Ground-state bootstrap of two coupled Kerr oscillators and one linear mode with one-photon driving

Bosonic modes a, b and c have, with no cut-off on the number of quanta,
  H = a†²a² + a†a − 3(a† + a) + b†²b² + b†b − 3(b† + b) + 4c†c − (a†b + b†a) − (b†c + c†b) − (a†c + c†a).
Bound its lowest eigenvalue E₀ on both sides.

Bounds, including derived ones, are rounded outwards (lower ones down, upper ones up). Widths and growth factors come from the printed numbers, and keep two significant digits.

Means are taken in a ground state, averaged over (a, b) → (b, a) and complex conjugation, so they are real. The equations of motion are
  [a, H] = 2a†a² + a − b − c − 3
  [b, H] = 2b†b² − a + b − c − 3
  [c, H] = −a − b + 4c
Stationarity, ⟨[O, H]⟩ = 0, gives
  O = a: 2⟨a†a²⟩ + ⟨a⟩ − ⟨b⟩ − ⟨c⟩ − 3 = 0
  O = c: −⟨a⟩ − ⟨b⟩ + 4⟨c⟩ = 0
  O = a²: 4⟨a†a³⟩ + 4⟨a²⟩ − 2⟨ab⟩ − 2⟨ac⟩ − 6⟨a⟩ = 0
  O = ab: 2⟨a†a²b⟩ + 2⟨b†ab²⟩ − ⟨a²⟩ + 2⟨ab⟩ − ⟨ac⟩ − ⟨b²⟩ − ⟨bc⟩ − 3⟨a⟩ − 3⟨b⟩ = 0
  O = c²: −2⟨ac⟩ − 2⟨bc⟩ + 8⟨c²⟩ = 0
No operator lowers the ground energy, so ⟨O†[H, O]⟩ ≥ 0:
  O = a: −2⟨a†²a²⟩ − ⟨a†a⟩ + ⟨b†a⟩ + ⟨c†a⟩ + 3⟨a⟩ ≥ 0
  O = a†: 2⟨a†²a²⟩ + 5⟨a†a⟩ − ⟨b†a⟩ − ⟨c†a⟩ − 3⟨a⟩ + 1 ≥ 0
  O = c: ⟨c†a⟩ + ⟨c†b⟩ − 4⟨c†c⟩ ≥ 0
  O = c†: −⟨c†a⟩ − ⟨c†b⟩ + 4⟨c†c⟩ + 4 ≥ 0
  O = a†a: ⟨b†a⟩ + ⟨c†a⟩ + 3⟨a⟩ ≥ 0
  O = a†b: 2⟨a†²b†a²b⟩ − 2⟨a†b†²ab²⟩ + ⟨a†b†a²⟩ + 4⟨a†b†ab⟩ + ⟨a†c†ab⟩ − ⟨b†²ab⟩ − ⟨b†c†ab⟩ − 2⟨b†²b²⟩ + 3⟨a†ab⟩ − 3⟨b†ab⟩ + ⟨b†a⟩ + ⟨c†b⟩ + 3⟨b⟩ ≥ 0

By themselves, squares O†O with O above weight 2 add nothing, since their leading terms can't cancel. They count in the rows that impose both ⟨O†O⟩ ≥ 0 and ⟨O†[H, O]⟩ ≥ 0. The weights are 1 for a and b and 2 for c. The table has the least and greatest ⟨H⟩ that the constraints allow, for all O up to a weight, from exactly checked semidefinite duals. The width between them is relative to 0.746, the best upper bound's gain over the best coherent state, whose energy is about −11.698.

constraints | free moments | lower | upper | width | seconds
squares only | 32 | −12.4465 | none | — | 0.03
both, weight 2 | 42 | −12.4465 | −12.318 | 0.17 | 0.07
both, weight 3 | 146 | −12.4437621 | −12.443710 | 7.0×10⁻⁵ | 2
both, weight 4 | 363 | −12.443753883 | −12.443753880 | 4.0×10⁻⁹ | 56

A trial state with 18 oscillator states a mode gives E₀ ≤ −12.443753882. With constraints left out at weight 3, each bound's distance from the opposite end of the best interval, [−12.443753883, −12.443753882], grows by the factor in brackets:

restriction | lower | upper
O above weight 2 only annihilates | −12.4462 (×300) | −12.413 (×700)
O above weight 2 has at most one creation operator | −12.44389 (×17) | −12.44284 (×21)
no O above weight 2 mixes modes | −12.44425 (×60) | −12.4416 (×49)
⟨O†[H, O]⟩ ≥ 0 only to weight 2, stationarity kept | −12.44405 (×36) | −12.4414 (×54)
⟨O†O⟩ only to weight 2 | −12.4449 (×140) | −12.4355 (×190)

With ⟨H⟩ at most the trial state's energy, the constraints bound other means, beside uncertified values.

mean of | certified at weight 3 | an optimum with squares only
a†a | [1.64864, 1.64866] | 1.65
c†c | [0.39660, 0.39661] | 0.40
a†²a² | [2.06364, 2.06366] | 2.06
a† + a | [2.50879, 2.50881] | 2.51
a†² + a² | [2.65148, 2.65150] | 2.65
a†b + b†a | [3.20400, 3.20402] | 3.20
a†b† + ab | [3.03961, 3.03963] | 3.04
a†b†ab | [2.62001, 2.62004] | 2.62

The best coherent state, rounded to a = 1.2, b = 1.2 and c = 0.6, gives E₀ ≤ −11.692. The ratio ⟨a†²a²⟩/⟨a†a⟩² is in [0.7592, 0.7593], so the number distribution is narrower than Poisson's. The variance of a + a† is in [0.6546, 0.6548], below the vacuum's 1. The covariance of a†a and b†b is negative, in [−0.09807, −0.09797].